Two biased qubits, and one mode with anisotropic coupling

With Pauli matrices X, Y, Z and an untruncated oscillator a, in units of a's quantum,
H = 0.5(X₁ + Z₁ + X₂ + Z₂) + a†a + [(X₁ − 0.5iY₁ + 0.5X₂ − 0.25iY₂)a† + h.c.].
Bound the ground energy E from below, by sums of squares and by constraints on the ground state's moments.

Bounds are rounded outwards (lower ones down, upper ones up). Gaps and percentages come from the printed numbers.

H is real. A Ritz state with up to 16 quanta gives E ≤ −3.37368859, which is S ≈ 1.96 below the uncoupled level at −1.414. Dropping the square A†A with A = X₁ − 0.5iY₁ + 0.5X₂ − 0.25iY₂ + a leaves −1.5625 + 0.5(X₁ − Z₁ + X₂) + 0.25Z₂ − X₁X₂ − 0.25Y₁Y₂, so E ≥ −3.7068, a gap of 0.17 S.

Any other squares A†A may be dropped too, if what remains acts on the qubits alone. Letting A combine a, a† and qubit operators of the same symmetry gives −3.3971, closing 93% of that gap. Further terms in A, the best pair first, with the runners-up in brackets:
Z₁a and Z₁a†: −3.3826, 97% closed (in their place, the pair with Z₁X₂a would reach about −3.3831 and that with Z₁Z₂a −3.3903).
X₁a and X₁a†: −3.373743, 99.98% closed (in their place, the pair with iY₁a would reach about −3.373743 and that with X₁X₂a −3.377567).

Pruned and rounded, such a certificate is H = R + Σ Qᵢⱼvᵢ†vⱼ, with Q positive semidefinite and given by its lower triangle:
v = (X₁, iY₁, Z₁, X₂, iY₂, Z₂, iY₁X₂, iZ₁Y₂, a, a†),
Q = [1.013; −0.335, 0.348; 0.013, 0.378, 0.626; 0.488, −0.224, −0.104, 0.29; −0.123, 0.153, 0.195, −0.149, 0.17; 0.025, 0.1, 0.189, −0.069, 0.136, 0.128; −0.16, −0.107, −0.263, −0.027, −0.071, −0.09, 0.137; −0.048, −0.032, −0.079, −0.008, −0.021, −0.027, 0.04, 0.014; 0.951, −0.419, −0.161, 0.508, −0.2, −0.055, −0.075, −0.023, 0.954; 0.049, 0.081, 0.161, −0.008, 0.05, 0.055, −0.075, −0.023, 0, 0.046].
Expanding reproduces H's terms with oscillators, here up to adjoints:
X₁a: 0.951 + 0.049 = 1
iY₁a: 0.419 + 0.081 = 0.5
X₂a: 0.508 − 0.008 = 0.5
iY₂a: 0.2 + 0.05 = 0.25
a†a: 0.954 + 0.046 = 1
Z₁a: −0.161 + 0.161 = 0
Z₂a: −0.055 + 0.055 = 0
iY₁X₂a: 0.075 − 0.075 = 0
iZ₁Y₂a: 0.023 − 0.023 = 0
What remains is R = −2.772 − 0.256X₁ − 0.128Z₁ + 0.442X₂ + 0.202Z₂ − 0.45X₁X₂ + 0.03X₁Z₂ − 0.39Y₁Y₂ − 0.058Z₁X₂ − 0.394Z₁Z₂, whose lowest eigenvalue gives E ≥ −3.426. This short version closes 84% of the first gap.

Allowing every A that is linear in the oscillator is the same as minimizing ⟨H⟩ over moments of degree 2 with all ⟨A†A⟩ ≥ 0, and gives −3.37368862. An eigenstate also has ⟨[H, O]⟩ = 0.
A ground state has ⟨O†[H, O]⟩ ≥ 0 as well, since O cannot lower its energy. One case limits the fourth moment:
O = a²: ⟨2X₁a†²a − iY₁a†²a + X₂a†²a − 0.5iY₂a†²a + 2a†²a²⟩ ≤ 0.

In the table O runs over the products whose commutator fits the degree, and ⟨Oᵢ†[H, Oⱼ]⟩ is a positive matrix. A row keeps the bound from a subset of its constraints if that came out higher.
constraints | moments | lower bound | gap/S | time
degree 2: squares | 51 | −3.37368862 | 1.5e-8 | 10 ms
and [H, O] | 51 | −3.37368861 | 1.0e-8 | 20 ms
and O†[H, O] | 51 | −3.37368861 | 1.0e-8 | 30 ms
degree 4: squares alone | 125 | −3.37368862 | 1.5e-8 | 30 ms
and O†[H, O] for O = a² | 125 | −3.37368861 | 1.0e-8 | 50 ms
and [H, O] | 125 | −3.37368861* | 1.0e-8 | 50 ms
and O†[H, O] | 125 | −3.37368861* | 1.0e-8 | 0.2 s
*Proved, but the solver was too inaccurate to tell whether these constraints give more.
Squares of degree 4 alone gain nothing, as their quartic terms cannot cancel. The solver's residuals are bounded with the ground state's ‖aᵏψ‖ ≤ 2.25ᵏ, which follows from taking those powers for O. Maximizing ⟨H⟩ under the last row's constraints gives E ≤ −3.373668 with no trial state.

With ⟨H⟩ held below the Ritz bound, the sixth row encloses these moments of the equal mixture of ground states:
moment | first row's optimum (uncertified) | proved
⟨X₁⟩ | −0.985 | [−0.9853, −0.9852]
⟨Z₁⟩ | −0.110 | [−0.1101, −0.1100]
⟨X₂⟩ | −0.970 | [−0.9705, −0.9704]
⟨Z₂⟩ | −0.231 | [−0.2309, −0.2308]
⟨X₁a⟩ | −1.447 | [−1.4472, −1.4471]
⟨iY₁a⟩ | −0.064 | [−0.0638, −0.0637]
⟨X₂a⟩ | −1.421 | [−1.4209, −1.4208]
⟨iY₂a⟩ | −0.035 | [−0.0352, −0.0351]
⟨a²⟩ | 2.117 | [2.1169, 2.1170]